Bounds on ground-state correlations in the Kondo lattice model on the two-leg ladder at n = 1

Spin-½ electrons move on an infinite one-dimensional lattice with sites A and B in each cell. Each site i also has a localized spin ½, labelled i′. Each cell's bonds, with the far end's cell offset in brackets, are of two types:
  α (legs): A–A(1), B–B(1)
  β (rungs): A–B
Each site has three bonds.

  H = −Σ_bonds t T_ij + Σ_sites J_K S_i·S_i′,

with T_ij = Σ_σ (c†_iσ c_jσ + h.c.), q_i = n_i − 1 and S_i the spin at i. Here t = 1 and J_K = 4. There is n = 1 electron per site, and e is the ground-state energy per site. What can be proved about ⟨S(A0)·S(A0′)⟩ and ⟨T(A0,A1)⟩ and about other local means, in any ground state averaged over the translations and point symmetries of H? Sites are named by position, so B1 is site B of cell 1.

Bounds and proved ranges are rounded outwards (lower ends down, upper ends up). Percentages and ratios come from the printed numbers.

Averaging also over spin rotations and the particle–hole symmetry changes none of the means bounded here. The state's expectation values (moments) have the given density, and obey four more kinds of constraint. Minimizing and maximizing a mean over all symmetric moments that do so is a semidefinite program, whose dual certifies the range.

Positivity: ⟨O†O⟩ ≥ 0 for every O on one bond, and for all linear combinations of the following. Operators are taken from windows: those of radius 0 to 2, counted in bonds, around the sites A0 B0 A1 hold 3, 7 and 11 sites. The largest supplies c_i; {b_i, S_i′ c_i}. That of radius 1 supplies S_i; {n_i, n_i², S_i S_i′}; c_i c_i; c†_i c_j; c_i c_j; q_i c_j; S_i c_j; c†_i c_j c_j; q_i c_l. Here a pair i, j is a bond; l is two bonds from i; b_iσ = (2n_i,−σ − 1)c_iσ. Adjoints and all spin components are included, and an index may be primed. These involve 691 moments and give e ≥ −3.26075.

Energy: a ground state lies below every trial state. Uncorrelated sites, filled at random so as to minimize just the on-site terms, have energy −3. A Fermi sea among frozen local spins (hardly any net spin) gives e ≤ −1.84791. Matrix-product states of bond dimension 16, 40 and 100 give e ≤ −3.23995, −3.25099 and −3.25157. So the moments' energy is held below −3.25157.

Stationarity: ⟨[H, O]⟩ = 0 for every number-conserving O. A search among O of low degree gave 17 independent equations with no new moments, raising the bound to −3.26022.

Stability: the state is a ground state of H − μN for some chemical potential μ, so ⟨O†[H − μN, O]⟩ ≥ 0. This is imposed for linear combinations of one-site operators from the window of radius 1. Particle–hole symmetry allows μ = 0, so they may add or remove particles. For Hermitian O it is the sum rule ⟨[O, [H, O]]⟩ ≥ 0:
  O = q(A0) gives ⟨T(A0,B0)⟩ + 2⟨T(A0,A1)⟩ ≥ 0;
  O = Sᶻ(A0) gives −(8/3)⟨S(A0)·S(A0′)⟩ + 0.25⟨T(A0,B0)⟩ + 0.5⟨T(A0,A1)⟩ ≥ 0.

The table has the proved ranges as constraints are added, and then as some are weakened again.
constraints | ⟨S(A0)·S(A0′)⟩ | ⟨T(A0,A1)⟩ | seconds
single bonds and energy | −0.7437 to −0.0716 | 0.165 to 1.977 | 0.1
positivity and energy | −0.7039 to −0.6516 | 0.277 to 0.450 | 3
+ stationarity | −0.6913 to −0.6725 | 0.320 to 0.380 | 3
+ stability | −0.6913 to −0.6725 | 0.320 to 0.380 | 3
all four, with the mean-field ceiling −1.84791 | −0.6947 to −0.4061 | 0.273 to 0.759 | 3
no energy ceiling | −0.6947 to −0.4061 | 0.273 to 0.759 | 3
no energy ceiling and no stability | −0.6960 to 0.2500 | −1.280 to 1.251 | 2
For ⟨S(A0)·S(A0′)⟩, stationarity narrows the range by 64%. With no ceiling it is 15 times as wide, and there stability cuts 69% of the range. For ⟨T(A0,A1)⟩, stationarity narrows the range by 65%. With no ceiling it is 8.1 times as wide, and there stability cuts 81% of the range.

With all constraints, and P_ij = c†_i↑ c†_i↓ c_j↓ c_j↑ + h.c., the proved ranges are these, beside uncertified values.
mean | bonds apart | proved range | best trial state | mean field
⟨q(A0)²⟩ | 0 | 0.072 to 0.088 | 0.077 | 0.298
⟨T(A0,A1)⟩ | 1 | 0.320 to 0.380 | 0.337 | 0.867
⟨T(A0,B0)⟩ | 1 | 0.305 to 0.374 | 0.331 | 0.691
⟨S(A0)·S(A0′)⟩ | 0 | −0.6913 to −0.6725 | −0.6872 | −0.1589
⟨S(A0)·S(A1)⟩ | 1 | −0.048 to −0.007 | −0.026 | −0.171
⟨S(A0′)·S(B0′)⟩ | 1 | −0.103 to −0.001 | −0.047 | −0.250
⟨S(A0)·S(B0)⟩ | 1 | −0.049 to −0.002 | −0.026 | −0.146
⟨S(A0′)·S(A1′)⟩ | 1 | −0.098 to −0.010 | −0.048 | −0.250
⟨S(A0′)·S(A2′)⟩ | 2 | −0.124 to 0.134 | 0.003 | 0.250
⟨S(A0)·S(A2)⟩ | 2 | −0.093 to 0.099 | 0.001 | 0.101
⟨q(A0) q(B0)⟩ | 1 | −0.033 to −0.012 | −0.023 | −0.060
⟨q(A0) q(A1)⟩ | 1 | −0.033 to −0.015 | −0.024 | −0.094
⟨q(A0) q(A2)⟩ | 2 | −0.020 to 0.018 | −0.001 | −0.002
⟨q(A0) q(B1)⟩ | 2 | −0.012 to 0.007 | −0.002 | −0.011
⟨P(A0,B0)⟩ | 1 | 0.009 to 0.039 | 0.023 | 0.060
⟨P(A0,A1)⟩ | 1 | 0.013 to 0.038 | 0.024 | 0.094

The sign of the spin correlation is antiferromagnetic for ⟨S(A0)·S(A0′)⟩, ⟨S(A0)·S(A1)⟩, ⟨S(A0′)·S(B0′)⟩, ⟨S(A0)·S(B0)⟩ and ⟨S(A0′)·S(A1′)⟩, and left open for ⟨S(A0′)·S(A2′)⟩ and ⟨S(A0)·S(A2)⟩. The ranges exclude the mean-field value of 14 of these means. The energy itself is known to 3.4% of the 0.25157 gained over the uncorrelated sites: −3.26022 ≤ e ≤ −3.25157.